Completing the square for a Coulomb potential with a 1/r³ core in three dimensions

(a) A particle in three dimensions has H = −∇² + V with V = 2/r³ − 4/r (ħ²/2m = 1). E₀ is its lowest energy with angular momentum ℓ = 2. Bound E₀ from below by factorizing H, and from above by a trial state.
(b) As in (a), with V = 2/r³ − 12/r.
(c) As in (a), with V = 2/r³ − 36/r.

Bounds are rounded outwards (lower ones down, upper ones up). Gaps, and the percentages by which bounds miss, come from the rounded numbers as printed.

(a) Writing ψ = r²Yf(r), with Y a spherical harmonic, makes f a radial function in 7 dimensions, with ∇²f = f″ + 6f′/r and weight r⁶.

For real W(r), integrating ‖f′ + Wf‖² by parts gives H = A†A + U, with A = d/dr + W and U = V + div W − W², where div W = W′ + 6W/r (it is enough to treat f that vanish near r = 0). As A†A ≥ 0, E₀ ≥ inf U, and a number lies under U if the difference can be written with no negative term.

With W = a, U = −a² + (6a − 4)/r + 2/r³, and inf U is largest near a = 0.624. For W = 5/8,
  div W = 15/(4r) and W² = 25/64
  U = −25/64 − 1/(4r) + 2/r³
  r³(U + 17/40) = 11r³/320 − r²/4 + 2 = (r − 5)²(11r/320 + 47/768) + (25/768)(r − 19/5)² ≥ 0
so E₀ ≥ −17/40 = −0.425.

Upper bound. The mean energy of any trial state is at least E₀. Take f = φ = r^(1/3) e^(−2r/3), so that f′/φ = 1/(3r) − 2/3. Averaging over the normalized φ², ⟨rⁿ⁺¹⟩/⟨rⁿ⟩ = (3n + 23)/4, so ⟨1/r³⟩ = 8/595, ⟨1/r²⟩ = 4/85 and ⟨1/r⟩ = 1/5. Then
  kinetic = ⟨4/9 − 4/(9r) + 1/(9r²)⟩ = 4/9 − 4/45 + 4/765 = 92/255
  potential = ⟨−4/r + 2/r³⟩ = −4/5 + 16/595 = −92/119
and E₀ ≤ 92/255 − 92/119 = −736/1785 < −0.41232.

So −0.42500 ≤ E₀ ≤ −0.41232, a gap of 3.1% of the binding energy. Numerically (uncertified) E₀ ≈ −0.412389. On the same scale the lower bound misses it by 3.1%, and the upper by 0.017%. In the numerical state, ⟨A†A⟩ makes up 13% of E₀ + 17/40 and ⟨U + 17/40⟩ the other 87%.

(b) With W = a, U = −a² + (6a − 12)/r + 2/r³, and inf U is largest near a = 1.68. For W = 5/3,
  div W = 10/r and W² = 25/9
  U = −25/9 − 2/r + 2/r³
  r³(U + 161/45) = 4r³/5 − 2r² + 2 = (r − 5/3)²(4r/5 + 2/3) + 4/27 ≥ 0
so E₀ ≥ −161/45 > −3.5778.

With W = b + a/r, U = −b² + (−2ab + 6b − 12)/r + (5a − a²)/r² + 2/r³, and inf U is largest near a = −0.458 and b = 1.85. For W = 11/6 − 5/(12r),
  div W = 11/r − 25/(12r²) and W² = 121/36 − 55/(36r) + 25/(144r²)
  U = −121/36 + 19/(36r) − 325/(144r²) + 2/r³
  r³(U + 535/156) = 8r³/117 + 19r²/36 − 325r/144 + 2 = (r − 13/8)²(8r/117 + 3/4) + 5/256 ≥ 0
so E₀ ≥ −535/156 > −3.4295.

Upper bound. Take f = φ = r^(5/6) e^(−2r), so that f′/φ = 5/(6r) − 2. Averaging over the normalized φ², ⟨rⁿ⁺¹⟩/⟨rⁿ⟩ = (3n + 26)/12, so ⟨1/r³⟩ = 432/1955, ⟨1/r²⟩ = 36/115 and ⟨1/r⟩ = 12/23. Then
  kinetic = ⟨4 − 10/(3r) + 25/(36r²)⟩ = 4 − 40/23 + 5/23 = 57/23
  potential = ⟨−12/r + 2/r³⟩ = −144/23 + 864/1955 = −11376/1955
and E₀ ≤ 57/23 − 11376/1955 = −6531/1955 < −3.3406.

So −3.4295 ≤ E₀ ≤ −3.3406, a gap of 2.7% of the binding energy. Numerically (uncertified) E₀ ≈ −3.34179. On the same scale the lower bounds −3.5778 and −3.4295 miss it by 7.1% and 2.6%, and the upper by 0.036%. In the numerical state, and for the last W, ⟨A†A⟩ makes up 11% of E₀ + 535/156 and ⟨U + 535/156⟩ the other 89%.

(c) With W = a, U = −a² + (6a − 36)/r + 2/r³, and inf U is largest near a = 4.12. For W = 4,
  div W = 24/r and W² = 16
  U = −16 − 12/r + 2/r³
  r³(U + 192/7) = 80r³/7 − 12r² + 2 = (r − 7/10)²(80r/7 + 4) + 1/25 ≥ 0
so E₀ ≥ −192/7 > −27.429.

With W = b + a/r, U = −b² + (−2ab + 6b − 36)/r + (5a − a²)/r² + 2/r³, and inf U is largest near a = −0.975 and b = 5.06. For W = 5 − 9/(10r),
  div W = 30/r − 9/(2r²) and W² = 25 − 9/r + 81/(100r²)
  U = −25 + 3/r − 531/(100r²) + 2/r³
  r³(U + 1262/49) = 37r³/49 + 3r² − 531r/100 + 2 = (r − 7/10)²(37r/49 + 142/35) + 3/250 ≥ 0
so E₀ ≥ −1262/49 > −25.756.

Upper bound. Take f = φ = r^(3/2) e^(−11r/2), so that f′/φ = 3/(2r) − 11/2. Averaging over the normalized φ², ⟨rⁿ⁺¹⟩/⟨rⁿ⟩ = (n + 10)/11, so ⟨1/r³⟩ = 1331/504, ⟨1/r²⟩ = 121/72 and ⟨1/r⟩ = 11/9. Then
  kinetic = ⟨121/4 − 33/(2r) + 9/(4r²)⟩ = 121/4 − 121/6 + 121/32 = 1331/96
  potential = ⟨−36/r + 2/r³⟩ = −44 + 1331/252 = −9757/252
and E₀ ≤ 1331/96 − 9757/252 = −50105/2016 < −24.853.

So −25.756 ≤ E₀ ≤ −24.853, a gap of 3.6% of the binding energy. Numerically (uncertified) E₀ ≈ −24.8676. On the same scale the lower bounds −27.429 and −25.756 miss it by 10% and 3.6%, and the upper by 0.059%. In the numerical state, and for the last W, ⟨A†A⟩ makes up 14% of E₀ + 1262/49 and ⟨U + 1262/49⟩ the other 86%.